Masses 1, 1 and 4 with charges 1, 3 and 3 in a 3D trap, at coupling 0.2

In the 3D continuum (ħ = 1), with no exchange symmetry imposed,
H = p₁²/2 + p₂²/2 + p₃²/8 + r₁²/2 + 3r₂²/2 + 3r₃²/2 + 0.6/r₁₂ + 0.6/r₁₃ + 1.8/r₂₃.
Bound the lowest energy E.

Final and intermediate bounds are rounded outwards (lower ones down, upper ones up), with their coefficients rounded in the safe direction. Gaps come from the printed bounds.

1. No repulsion. Dropping the positive repulsion leaves independent oscillators, so E ≥ (3/2)(1 + √3 + √3/2) ≥ 5.397.

2. Tangents. By convexity in r², g/r ≥ 3g/(2d) − gr²/(2d³):
d = 1.7: 0.6/r₁₂ ≥ 0.5294 − 0.123r₁₂²/2
d = 1.6: 0.6/r₁₃ ≥ 0.5625 − 0.147r₁₃²/2
d = 1.4: 1.8/r₂₃ ≥ 1.9285 − 0.656r₂₃²/2
The potential is then at least 3.0204 + Σ Kᵢⱼrᵢ·rⱼ/2, with K = [0.73, 0.123, 0.147; 0.123, 2.221, 0.656; 0.147, 0.656, 2.197].

3. A sum of squares. For symmetric B and the mass matrix M, Σ ‖(∇ⱼ + (Br)ⱼ)ψ‖²/(2mⱼ) ≥ 0 says that the kinetic energy plus r·BM⁻¹Br/2 is at least (3/2)Σ Bᵢᵢ/mᵢ. B = [0.84, 0.05, 0.08; 0.05, 1.47, 0.3; 0.08, 0.3, 2.88] leaves
K − BM⁻¹B = [0.0203, 0.0015, 0.0072; 0.0015, 0.0351, −0.005; 0.0072, −0.005, 0.027],
which is diagonally dominant, hence nonnegative. Dropping it, E ≥ 3.0204 + (3/2)(0.84 + 1.47 + 2.88/4) ≥ 7.565.

4. A Gaussian trial state. In exp(−r·Cr/20), ⟨pᵢ²⟩ = 0.15Cᵢᵢ, and each Cartesian component has the covariance 5C⁻¹. A component of rᵢⱼ has the variance σ² = 5(C⁻¹ᵢᵢ + C⁻¹ⱼⱼ − 2C⁻¹ᵢⱼ), and ⟨1/rᵢⱼ⟩ = √(2/π)/σ. Take C = [8, 1, 1; 1, 14, 4; 1, 4, 27], whose leading minors are 8, 111, 2863, with C⁻¹ = [362, −23, −10; −23, 215, −31; −10, −31, 111]/2863.
Kinetic energy: 0.075(8 + 14 + 27/4) ≤ 2.1563
Trap: (15/2)(362 + 3·215 + 3·111)/2863 ≤ 3.5104
Repulsion: √(1145.2/π)·(0.6/√623 + 0.6/√493 + 1.8/√388) ≤ 2.7196
So E ≤ 2.1563 + 3.5104 + 2.7196 ≤ 8.387.

Result: 7.565 ≤ E ≤ 8.387. The gap is 27.5% of the trial energy's rise above step 1, 2.99.

Second case. With no exchange symmetry imposed,
H = p₁²/2 + p₂²/2 + p₃²/8 + r₁²/2 + 3r₂²/2 + 3r₃²/2 + 1.5/r₁₂ + 1.5/r₁₃ + 4.5/r₂₃.

1. No repulsion. As in the last case.

2. Tangents. By convexity in r², g/r ≥ 3g/(2d) − gr²/(2d³):
d = 2: 1.5/r₁₂ ≥ 1.125 − 0.188r₁₂²/2
d = 1.8: 1.5/r₁₃ ≥ 1.25 − 0.258r₁₃²/2
d = 1.6: 4.5/r₂₃ ≥ 4.2187 − 1.099r₂₃²/2
The potential is then at least 6.5937 + Σ Kᵢⱼrᵢ·rⱼ/2, with K = [0.554, 0.188, 0.258; 0.188, 1.713, 1.099; 0.258, 1.099, 1.643].

3. A sum of squares. B = [0.72, 0.08, 0.16; 0.08, 1.26, 0.6; 0.16, 0.6, 2.23] leaves
K − BM⁻¹B = [0.0228, 0.0056, 0.0056; 0.0056, 0.029, −0.0043; 0.0056, −0.0043, 0.014175],
which is diagonally dominant, hence nonnegative. Dropping it, E ≥ 6.5937 + (3/2)(0.72 + 1.26 + 2.23/4) ≥ 10.399.

4. A Gaussian trial state. Take C = [6, 1, 2; 1, 12, 6; 2, 6, 21], whose leading minors are 6, 71, 1251, with C⁻¹ = [216, −9, −18; −9, 122, −34; −18, −34, 71]/1251.
Kinetic energy: 0.075(6 + 12 + 21/4) ≤ 1.7438
Trap: (15/2)(216 + 3·122 + 3·71)/1251 ≤ 4.7662
Repulsion: √(500.4/π)·(1.5/√356 + 1.5/√323 + 4.5/√261) ≤ 5.5722
So E ≤ 1.7438 + 4.7662 + 5.5722 ≤ 12.083.

Result: 10.399 ≤ E ≤ 12.083. The gap is 25.2% of the trial energy's rise above step 1, 6.686.

Third case. With no exchange symmetry imposed,
H = p₁²/2 + p₂²/2 + p₃²/8 + r₁²/2 + 3r₂²/2 + 3r₃²/2 + 3/r₁₂ + 3/r₁₃ + 9/r₂₃.

1. No repulsion. Dropping the positive repulsion leaves independent oscillators, so E ≥ (3/2)(1 + √3 + √3/2) ≥ 5.39.

2. Tangents. By convexity in r², g/r ≥ 3g/(2d) − gr²/(2d³):
d = 2.2: 3/r₁₂ ≥ 2.045 − 0.282r₁₂²/2
d = 2: 3/r₁₃ ≥ 2.25 − 0.375r₁₃²/2
d = 2: 9/r₂₃ ≥ 6.75 − 1.125r₂₃²/2
The potential is then at least 11.045 + Σ Kᵢⱼrᵢ·rⱼ/2, with K = [0.343, 0.282, 0.375; 0.282, 1.593, 1.125; 0.375, 1.125, 1.5].

3. A sum of squares. B = [0.53, 0.14, 0.28; 0.14, 1.2, 0.64; 0.28, 0.64, 1.99] leaves
K − BM⁻¹B = [0.0229, −0.005, −0.0023; −0.005, 0.031, −0.0006; −0.0023, −0.0006, 0.021975],
which is diagonally dominant, hence nonnegative. Dropping it, E ≥ 11.045 + (3/2)(0.53 + 1.2 + 1.99/4) ≥ 14.38.

4. A Gaussian trial state. Take C = [5, 2, 2; 2, 11, 8; 2, 8, 18], whose leading minors are 5, 51, 618, with C⁻¹ = [134, −20, −6; −20, 86, −36; −6, −36, 51]/618.
Kinetic energy: 0.075(5 + 11 + 18/4) ≤ 1.538
Trap: (15/2)(134 + 3·86 + 3·51)/618 ≤ 6.615
Repulsion: √(247.2/π)·(3/√260 + 3/√197 + 9/√209) ≤ 9.069
So E ≤ 1.538 + 6.615 + 9.069 ≤ 17.23.

Result: 14.38 ≤ E ≤ 17.23. The gap is 24.1% of the trial energy's rise above step 1, 11.84.